The 0–0 Franck–Condon factor for ⁹Be¹⁶O → ⁹Be¹⁶O⁺

In the photoionization of ⁹Be¹⁶O, each electronic state has a vibrational Hamiltonian H = −B d²/dρ² + V on ρ = r/rₑ > 0, where r is the bond length and z = 1 − 1/ρ. In cm⁻¹, for the reduced mass 5.7643 u, without rotation or electron spin:

⁹Be¹⁶O (¹Σ⁺): rₑ = 1.346 Å, B = 1.614, V = 319400z² − 264000z³ − 253000z⁴ + 746000z⁵ + 3300000z⁶, fitted to CCSD(T)/def2-TZVPP energies from 1.12 to 1.70 Å.
⁹Be¹⁶O⁺ (²Π): rₑ = 1.432 Å, B = 1.426, V = 274600z² − 180000z³ − 301000z⁴ − 322000z⁵ + 2600000z⁶, fitted to CCSD(T)/def2-TZVPP energies from 1.20 to 1.84 Å.

Outside those ranges each V is only made to keep a single well. These rounded numbers define the problem. Use energy bounds to enclose q, the squared overlap in r of the two exact ground states. All claims are about this model, not about experiment.

Bounds, including any figure marked "at least", are rounded outwards (lower ones down, upper ones up), with Eckart's ε − L and α rounded up, and β − L down. Percentages, ratios and ⟨V⟩ (as ε less the kinetic energy) come from the printed numbers, but ε − L for several functions does not.

If a trial state has energy ε, and L ≤ E₀ and ε < β ≤ E₁, then Eckart's inequality limits its angle α from the ground state: sin²α ≤ (ε − L)/(β − L), in radians. A better L is Temple's, ε − σ²/(β − ε), where σ² is the energy variance. Kratzer's potential D(z − η)² supplies a first L, and β, through its levels D(1 − η)²(1 − g/n²), with g = D/B and n = v + ½ + √(g + ¼).

For ⁹Be¹⁶O, V ≥ 262600(z − 0.0004)² − 0.3 (g = 162700) gives L = 649.4, and V ≥ 264000(z − 0.002)² − 6 gives β = 1934. The state ρ^443.6 exp(−442ρ) has kinetic energy 1.614·442²/886.2 = 355.809 and ⟨V⟩ ≈ 359.207, so ε ≤ 715.016. Then sin²α ≤ 65.7/1284, and α ≤ 0.229. Its energy variance is 563.0, so Temple's bound is L = 714.553, which gives sin²α ≤ 0.463/1219 and α ≤ 0.0195. On a grid, uncertified, α = 0.0056.

For ⁹Be¹⁶O⁺, V ≥ 199470(z − 0.0003)² − 0.1 (g = 139880) gives L = 532.2, and V ≥ 200000(z − 0.0008)² − 1 gives β = 1589. The state ρ^437.5 exp(−436ρ) has kinetic energy 1.426·436²/874 = 310.157 and ⟨V⟩ ≈ 312.962, so ε ≤ 623.119. Then sin²α ≤ 91.0/1056, and α ≤ 0.298. Its energy variance is 299.1, so Temple's bound is L = 622.808, which gives sin²α ≤ 0.311/966.1 and α ≤ 0.0180. On a grid, uncertified, α = 0.0047.

In r the trial states decay as exp(−328.38039r) and exp(−304.46927r), and peak at 1.3509 and 1.4369 Å. With I(n, k) = Γ(n)/kⁿ their overlap is

I(882.1, 632.84966)/√(I(888.2, 656.76078)·I(876, 608.93854)) ≈ 0.65665 ≈ cos 0.85442.

Angles between states obey the triangle inequality, so with Temple's bounds the exact states are 0.85442 ± 0.0375 apart, and 0.394 ≤ q ≤ 0.469. The table's later rows mix in neighbouring powers of ρ, equally on both sides, and θ is the angle between the two trial states.

functions | L from | ε − L of ⁹Be¹⁶O | α of ⁹Be¹⁶O | ε − L of ⁹Be¹⁶O⁺ | α of ⁹Be¹⁶O⁺ | θ | q | width/0.432356 | time
1 | Kratzer | 65.7 | 0.229 | 91.0 | 0.298 | 0.8544 | [0.03, 0.90] | 201% | –
1 | Temple | 0.463 | 0.0195 | 0.311 | 0.0180 | 0.85442 | [0.394, 0.469] | 17% | 5 ms
3 | Temple | 0.455 | 0.0194 | 0.307 | 0.0179 | 0.85441 | [0.394, 0.469] | 17% | 10 ms
5 | Temple | 0.000286 | 0.000485 | 9.68×10⁻⁵ | 0.000317 | 0.8532550 | [0.4315, 0.4332] | 0.39% | 20 ms
7 | Temple | 1.38×10⁻⁵ | 0.000107 | 1.16×10⁻⁵ | 0.000110 | 0.8532579 | [0.43213, 0.43257] | 0.10% | 20 ms
9 | Temple | 1.41×10⁻⁸ | 3.41×10⁻⁶ | 1.44×10⁻⁸ | 3.87×10⁻⁶ | 0.853257524 | [0.432341, 0.432356] | 0.0035% | 30 ms

Three functions gain almost nothing over one. From 1 to 9 functions the sum of Temple's two gaps shrinks 2.7×10⁷-fold, but that of the angles, which go as their square roots, only 5200-fold. In the last row ⁹Be¹⁶O⁺ contributes 53% of the total. Harmonic states exp(−a(r − rₑ)²/2), with a₁ = 245.542 and a₂ = 213.995 Å⁻² and centres 0.086 Å apart, would give q = [2√(a₁a₂)/(a₁ + a₂)]·exp(−0.086²a₁a₂/(a₁ + a₂)) ≈ 0.42825, too low by at least 0.0040. In the Franck–Condon approximation, at least 56.7% of the transitions leave ⁹Be¹⁶O⁺ vibrationally excited. The nine functions put the zero-point energies in [714.88496, 714.88497] and [623.03787, 623.03788], so it changes by an amount in [−91.84710, −91.84708] cm⁻¹.

Gaps and ratios use the printed bounds unless stated. Intermediate decimals and uncertified values are each rounded from full precision.